Rydberg blockade on a king's graph with vacancies (16 atoms), at detuning Δ = 1

16 atoms sit on a square grid of spacing 1 (dots are empty):
  .  1  2  3  4
  .  5  6  7  8
  9 10 11 12 13
 14 15  .  . 16
A radius of 1.6 blockades 39 pairs. No such pair may be doubly excited. In units of half the Rabi frequency, H = −Σ σˣᵢ − Δk on the allowed configurations, where k counts excited atoms and Δ = 1. Bound the lowest energy E₀.

Bounds, including those on Hψ/ψ, ⟨k⟩ and the cliques' levels, are rounded outwards (lower ones down, upper ones up). Widths come from the printed bounds.

Keeping the blockade only inside the cliques {1,2,5,6}, {3,4,7,8}, {9,10,14,15}, {11}, {12,13,16} enlarges the space, which can only lower the energy. Each clique is then a superatom whose drive grows as √size, with lowest level −(1 + √(1 + 4×4))/2 > −2.562, −(1 + √(1 + 4×3))/2 > −2.303 and −(1 + √(1 + 4×1))/2 > −1.619, so E₀ ≥ −3×2.562 − 2.303 − 1.619 = −11.608.

Off-diagonal elements are ≤ 0, so E₀ ≥ min Hψ/ψ for any ψ > 0 (Barta). The N(k) configurations with k excitations leave at most F(k) atoms free to be excited. Take ψ = 0.73ᵏ. Then Hψ/ψ (last column) is lowest for an excited set that leaves the most free:
k | N | such a set | its free atoms | F | −k/0.73 − k − 0.73F ≥
0 | 1 | {} | {1…16} | 16 | −11.68
1 | 16 | {16} | {1…11,14,15} | 13 | −11.86
2 | 81 | {1,16} | {3,4,7…11,14,15} | 9 | −11.31
3 | 157 | {1,3,13} | {9,10,11,14,15} | 5 | −10.76
4 | 109 | {1,9,11,16} | {3,4,8} | 3 | −11.67
5 | 16 | {1,3,9,11,13} | {} | 0 | −11.85
So this ψ gives E₀ ≥ −11.86. From above, ψ = 0.75ᵏ weights the rows by N×0.5625ᵏ ≈ 1, 9, 25.6, 27.9, 10.9, 0.901. The unrounded weights give ⟨k⟩ ≥ 2.550, so E₀ ≤ −(1 + 2/0.75)⟨k⟩ ≤ −9.35.

Now let ψ be any function of k. Barta gives E₀ ≥ −11.31 if every ratio r(k) = ψ(k+1)/ψ(k) has F(k)r(k) ≤ 11.31 − k − k/r(k−1). Rounding each down:
  r(0) = 11.31/16 → 0.706
  r(1) = (11.31 − 1 − 1/0.706)/13 → 0.684
  r(2) = (11.31 − 2 − 2/0.684)/9 → 0.709
  r(3) = (11.31 − 3 − 3/0.709)/5 → 0.815
  r(4) = (11.31 − 4 − 4/0.815)/3 → 0.8
and finally 11.31 − 5 − 5/0.8 ≈ 0.060 ≥ 0. This is a tridiagonal eigenproblem with squared off-diagonals (k+1)F(k) = 16, 26, 27, 20, 15. Rayleigh's upper bound replaces F(k) by its mean (k+1)N(k+1)/N(k), giving 16, 2²×81/16 ≈ 20.3, 3²×157/81 ≈ 17.4, 4²×109/157 ≈ 11.1, 5²×16/109 ≈ 3.67.

Barta's and Rayleigh's bounds, each optimized separately, with parameters counted after symmetry and widths relative to the 4.8938 that driving provably gains below −5:
  ψ(k), from the two tridiagonal eigenvalues (5 parameters): [−11.3008, −9.4061], 39%
  a factor per excited atom (16 parameters): [−10.9909, −9.8497], 23%
  × a function of k (20 parameters): [−10.5688, −9.8589], 15%
  × a factor per free atom (32 parameters, 0.2 s): [−10.0844, −9.8909], 4.0%
  × pair factors at distance 2 in the blockade graph (68 parameters, 0.5 s): [−10.0120, −9.8921], 2.5%
  eigenvector (all 380 configurations): [−9.8939, −9.8938]

Eigenvectors also give E₀ ≥ −9.178 at Δ = 0.75 and −10.679 at 1.25. By concavity in Δ, the ground state's ⟨k⟩ lies between 4(9.8938 − 9.178) = 2.8632 and 4(10.679 − 9.8938) = 3.1408.